Critical couplings of the finite-range well (1 − 3r)² in four dimensions, from Birman–Schwinger traces

In the continuum in four dimensions, H = −∇² − g v(r) (ħ = 1, mass ½), with v(r) = (1 − 3r)² for r < 1 and v = 0 beyond. Bound states with ℓ = 0 appear at couplings g₁ < g₂ < …. Bound the first two from the sums Tₙ = Σⱼ gⱼ⁻ⁿ, then repeat for ℓ = 1 and for ℓ = 2.

Bounds are rounded outwards (lower ones down, upper ones up). Percentages come from the printed numbers.

At zero energy the radial function is f, with f″ + 3f′/r = −g v f and f(0) = 1. It joins 1/r² at r = 1 when the Jost function D(g) = f(1) + f′(1)/2 vanishes. In f = Σ(−g)ⁿfₙ, with f₀ = 1, the step from v fₙ to fₙ₊₁ turns r^p into r^(p+2)/((p + 2)(p + 4)). With D = Σ(−g)ⁿdₙ, so that dₙ₊₁ = ∫₀¹ r v fₙ dr/2:

v f₀ = 1 − 6r + 9r²
f₁ = r²/8 − 2r³/5 + 3r⁴/8
d₁ = 1/4 − 1 + 9/8 = 3/8 = 0.375
v f₁ = r²/8 − 23r³/20 + 39r⁴/10 − 117r⁵/20 + 27r⁶/8
f₂ = r⁴/192 − 23r⁵/700 + 13r⁶/160 − 13r⁷/140 + 27r⁸/640
d₂ = 1/64 − 23/200 + 13/40 − 117/280 + 27/128 = 419/22400 ≈ 0.01870536
v f₂ = r⁴/192 − 359r⁵/5600 + 3643r⁶/11200 − 2453r⁷/2800 + 5961r⁸/4480 − 2439r⁹/2240 + 243r¹⁰/640
f₃ = r⁶/9216 − 359r⁷/352800 + 3643r⁸/896000 − 223r⁹/25200 + 1987r¹⁰/179200 − 2439r¹¹/320320 + 81r¹²/35840
d₃ = 1277/3449600 ≈ 0.0003701878
d₄ ≈ 3.987456×10⁻⁶

Decimals are shown rounded, and later steps use unrounded values. D is the determinant Π(1 − g/gⱼ) of a positive kernel, so T₁ = d₁, T₂ = d₁T₁ − 2d₂, and so on by Newton's identities:

T₂ = 9/64 − 419/11200 = 289/2800 ≈ 0.1032143
T₃ = 867/22400 − 1257/179200 + 3831/3449600 = 452607/13798400 ≈ 0.03280141
T₄ ≈ 0.01230053 − 0.001930660 + 0.0001388204 − 0.00001594982 ≈ 0.01049274

Positivity means Tₙ^(−1/n) < g₁ < Tₙ₋₁/Tₙ. By Bonferroni's inequalities, the first zero of D cut off at order n is a lower bound for odd n and an upper one for even n. A validated node count gives 3.1245140 < g₁ < 3.1245141, and brackets give each printed bound's relative error, from the middle of that interval.

n | Tₙ^(−1/n) | Tₙ₋₁/Tₙ | zero at order n
1 | 2.66 (15%) | none | 2.66 (15%)
2 | 3.112 (0.40%) | 3.64 (16%) | 3.167 (1.4%)
3 | 3.12393 (0.019%) | 3.147 (0.72%) | 3.1231 (0.045%)
4 | 3.124480 (0.0011%) | 3.1262 (0.054%) | 3.124544 (0.00096%)

Four traces also define a 2×2 Ritz problem, (T₁ − gT₂)(T₃ − gT₄) = (T₂ − gT₃)², or g² − 77.70227g + 233.0687 = 0. Its roots G₁ ≈ 3.12521 and G₂ ≈ 74.577 give g₁ ≤ 3.12521, 2.4 times closer than T₃/T₄, and g₂ ≤ 74.6. Taking G₂⁻⁴ ≈ 3.23×10⁻⁸ out of T₄ gives g₁ ≥ 3.124482, barely above 3.124480. Taking G₁⁻² ≈ 0.102386 out of T₂ gives g₂ ≥ 34.7, which is 10% below the node count's g₂ ≈ 38.620.

For ℓ = 1, the divisor is (p + 2)(p + 6) and D = f(1) + f′(1)/4:
v f₀ = 1 − 6r + 9r²
f₁ = r²/12 − 2r³/7 + 9r⁴/32
d₁ = 1/8 − 1/2 + 9/16 = 3/16 = 0.1875
v f₁ = r²/12 − 11r³/14 + 615r⁴/224 − 477r⁵/112 + 81r⁶/32
f₂ = r⁴/384 − 11r⁵/630 + 41r⁶/896 − 477r⁷/8624 + 27r⁸/1024
d₂ = 1/192 − 11/280 + 205/1792 − 477/3136 + 81/1024 = 5507/752640 ≈ 0.007316911
v f₂ = r⁴/384 − 667r⁵/20160 + 167r⁶/960 − 83999r⁷/172480 + 425025r⁸/551936 − 181035r⁹/275968 + 243r¹⁰/1024
f₃ = r⁶/23040 − 667r⁷/1552320 + 167r⁸/92160 − 83999r⁹/20180160 + 85005r¹⁰/15454208 − 12069r¹¹/3035648 + 81r¹²/65536
d₃ = 176921/1457111040 ≈ 0.0001214190
d₄ ≈ 1.121525×10⁻⁶
T₂ = 9/256 − 5507/376320 = 7723/376320 ≈ 0.02052243
T₃ = 7723/2007040 − 5507/4014080 + 176921/485703680 = 68977/24285184 ≈ 0.002840291
T₄ ≈ 0.0005325546 − 0.0001501608 + 0.00002276607 − 4.486099×10⁻⁶ ≈ 0.0004006738
Then g² − 108.2435g + 716.0955 = 0, so 7.06813 ≤ g₁ ≤ 7.0785 and, from T₂, 42.0 ≤ g₂ ≤ 101.2.

For ℓ = 2, the divisor is (p + 2)(p + 8) and D = f(1) + f′(1)/6:
v f₀ = 1 − 6r + 9r²
f₁ = r²/16 − 2r³/9 + 9r⁴/40
d₁ = 1/12 − 1/3 + 3/8 = 1/8 = 0.125
v f₁ = r²/16 − 43r³/72 + 509r⁴/240 − 67r⁵/20 + 81r⁶/40
f₂ = r⁴/640 − 43r⁵/3960 + 509r⁶/17280 − 67r⁷/1820 + 81r⁸/4480
d₂ = 1/384 − 43/2160 + 509/8640 − 67/840 + 27/640 = 61/15120 ≈ 0.004034392
d₃ = 10441/177914880, d₄ ≈ 4.864140×10⁻⁷
T₂ = 1/64 − 61/7560 = 457/60480 ≈ 0.007556217
T₃ = 457/483840 − 61/120960 + 10441/59304960 = 255841/415134720 ≈ 0.0006162843
T₄ ≈ 0.00007703553 − 0.00003048474 + 7.335671×10⁻⁶ − 1.945656×10⁻⁶ ≈ 0.00005194081
Then g² − 144.8984g + 1573.760 = 0, so 11.7795 ≤ g₁ ≤ 11.827 and, from T₂, 49.6 ≤ g₂ ≤ 133.1.

In these two cases node counts give g₁ ≈ 7.06890 and 11.7841, and g₂ ≈ 48.538 and 59.218, so g₂/g₁ goes from 12.4 to 6.87 and 5.03. Bargmann's 1/T₁ now falls short of g₁ by 25% and 32%, and T₂^(−1/2) by 1.3% and 2.4%. Since 11.827 < 34.7, the first ℓ = 2 level binds before the second ℓ = 0 level.